Moment hierarchy for the mixed-field Ising antiferromagnet on the triangular kagome lattice with centred dodecagons, J = (1, 1, 1, 1), g = 5, h = 2

Spins 1/2 with Pauli matrices X, Y, Z sit on the infinite triangular kagome lattice with centred dodecagons. Its 2D cell has ten sites (A, B1 to B3, C1 to C6), and C4(−1,1) is C4 shifted by (−1,1) cells. Each cell's 30 bonds form four symmetry classes:
class 1, J₁ = 1: B1–C1, B1–C2, B1–C3, B1–C4, B2–C1, B2–C4(−1,1), B2–C5, B2–C6(−1,1), B3–C2(0,−1), B3–C3, B3–C5(0,−1), B3–C6 (making a connected net)
class 2, J₂ = 1: C1–C2, C1–C5, C2–C5, C3–C4, C3–C6, C4–C6 (making triangles)
class 3, J₃ = 1: A–B1, A–B1(−1,0), A–B2, A–B2(0,−1), A–B3, A–B3(−1,1) (spokes, making a connected net)
class 4, J₄ = 1: A–C1, A–C2(−1,0), A–C3, A–C4(−1,0), A–C5(0,−1), A–C6(−1,1) (spokes, making six-arm stars)
H = Σ J ZᵢZⱼ − h Σ Xᵢ − g Σ Zᵢ counts each bond once, with g = 5 and h = 2. Bound the ground-state energy per site, e.

Bounds and proved ranges are rounded outwards (lower ends down, upper ends up). Gaps and percentages come from the printed numbers.

Let z₁, z₂, z₃, z₄ be the means of ⟨ZZ⟩ over each class, x(A), x(B), x(C) those of ⟨X⟩ over each letter's sites and m(A), m(B), m(C) those of ⟨Z⟩ over each letter's sites. Then e = 1.2 z₁ + 0.6 z₂ + 0.6 z₃ + 0.6 z₄ − 0.2 x(A) − 0.6 x(B) − 1.2 x(C) − 0.5 m(A) − 1.5 m(B) − 3m(C). A site's X term anticommutes with its half of its bonds plus its Z term, of norm 11 at an A site, 8 at a B site and 7.5 at a C site. Their squares add, so e ≥ −(1/10)√(2² + 11²) − (3/10)√(2² + 8²) − (3/5)√(2² + 7.5²) ≥ −8.2492.

Any state bounds e from above. These repeat a unit along the given cell vectors, perhaps with commuting or disjoint gates on top, so that interval arithmetic can evaluate them on the infinite lattice.
optimized unit | repeated by | e ≤
ten unentangled spins | (1,0) (0,1) | −4.0423
ten spins with 30 commuting gates exp(−iθSᶻSᶻ), one a bond, in local axes | (1,0) (0,1) | −4.0568
one 16-site and one 4-site cluster | (1,0) (1,−2) | −4.0533
one 16-site and one 4-site cluster joined by four 4-site gates | (1,0) (1,−2) | −4.0562

The matrix ⟨P†Q⟩ over any list of operators is positive semidefinite in every state. A ground state averaged over symmetries keeps its energy, so entries can be equated under translations and 12 point operations, and many vanish or coincide by spin symmetries and time reversal. Optimizing over the remaining entries, or moments, is a semidefinite program, whose dual certificate is verified in interval arithmetic. Lists are centred on A, B1 and C1, with 1 included, and reach is the sum of an operator's sites' distances from the centre, in bonds. For example, with A, B1, C1, B2 as sites 0 to 3, the matrix's real part includes
P \ Q | Z₀ | Z₁ | Z₂ | Z₃ | iY₀
Z₀ | 1 | z₃ | z₄ | z₃ | x(A)
Z₁ | z₃ | 1 | z₁ | ⟨Z₁Z₃⟩ | 0
Z₂ | z₄ | z₁ | 1 | z₁ | 0
Z₃ | z₃ | ⟨Z₁Z₃⟩ | z₁ | 1 | 0
iY₀ | x(A) | 0 | 0 | 0 | 1

rung | operators added (how many at each centre) | moments | e ≥ | relative gap to −4.0568 | seconds
1 | X, Y, Z to reach 1 (39+21+18); H's own bond strings to reach 1 (12+6+5) | 121 | −4.0632 | 0.16% | <0.1
2 | X, Y, Z to reach 2 (93+81+60); H's own bond strings to reach 2 (24+12+10) | 510 | −4.0613 | 0.11% | 0.3
3 | other Pauli strings on bonds to reach 1 (96+48+40) | 1387 | −4.0581 | 0.032% | 2
4 | H's own bond strings to reach 4 (72+58+43); other Pauli strings on bonds to reach 2 (192+96+80) | 3756 | −4.0580 | 0.030% | 17

Starting from rung 3's −4.0581, each group of operators is either dropped or extended by one shell, and the extensions' gains were used to choose rung 4:
operators | e ≥ if dropped | next reach (how many) | moments | e ≥ if extended
X, Y, Z | −4.0620 | 3 (237+153+144) | 3066 | −4.0580
H's own bond strings | −4.0581 | 3 (54+38+29) | 1959 | −4.0580
other Pauli strings on bonds | −4.0613 | 2 (192+96+80) | 2666 | −4.0580
Dropping X, Y, Z costs most, 0.0039 or 300% of that rung's gap.

Rung 4 raises the −8.2492 found by hand to −4.0580, with a separate certificate that isn't printed. So −4.0580 ≤ e ≤ −4.0568. Minimizing and maximizing a mean under rung 3 and e ≤ −4.0568 bounds it too.
symmetry-averaged mean | rung 4, uncertified | best trial state | proved range
z₁ | 0.661 | 0.665 | 0.633 to 0.687
z₂ | 0.582 | 0.587 | 0.543 to 0.619
z₃ | −0.789 | −0.793 | not run
z₄ | −0.712 | −0.714 | not run
x(A) | 0.412 | 0.407 | not run
x(B) | 0.493 | 0.491 | not run
x(C) | 0.625 | 0.624 | not run
m(A) | −0.903 | −0.908 | not run
m(B) | 0.866 | 0.868 | not run
m(C) | 0.774 | 0.777 | 0.752 to 0.796
ZZ on A–C2 (2 steps) | −0.698 | not run | −0.732 to −0.658
ZZ on A–A(1,0) (2 steps) | 0.817 | not run | 0.749 to 0.872
ZZ on A–B1(0,−1) (3 steps) | −0.784 | not run | −0.824 to −0.737
ZZ on A–C3(0,1) (3 steps) | −0.699 | not run | not run
ZZ on A–C4(0,1) (4 steps) | −0.701 | not run | not run

At other values of g, rung 3 and a state with commuting gates, its repeating unit and angles chosen afresh for each row, give these bounds, beside some of the rung's uncertified means:
g | e ≥ | e ≤ | relative gap | m(A) | m(B) | m(C) | ZZ on A–C2
2 | −2.6097 | −2.5890 | 0.80% | −0.72 | 0.64 | 0.30 | −0.17
3 | −2.9747 | −2.9643 | 0.35% | −0.83 | 0.74 | 0.48 | −0.38
4 | −3.4651 | −3.4611 | 0.12% | −0.88 | 0.81 | 0.65 | −0.57
6 | −4.7236 | −4.7231 | 0.011% | −0.90 | 0.90 | 0.85 | −0.77
7 | −5.4366 | −5.4363 | 0.0055% | −0.88 | 0.93 | 0.90 | −0.79
9 | −6.9493 | −6.9491 | 0.0029% | −0.75 | 0.96 | 0.95 | −0.71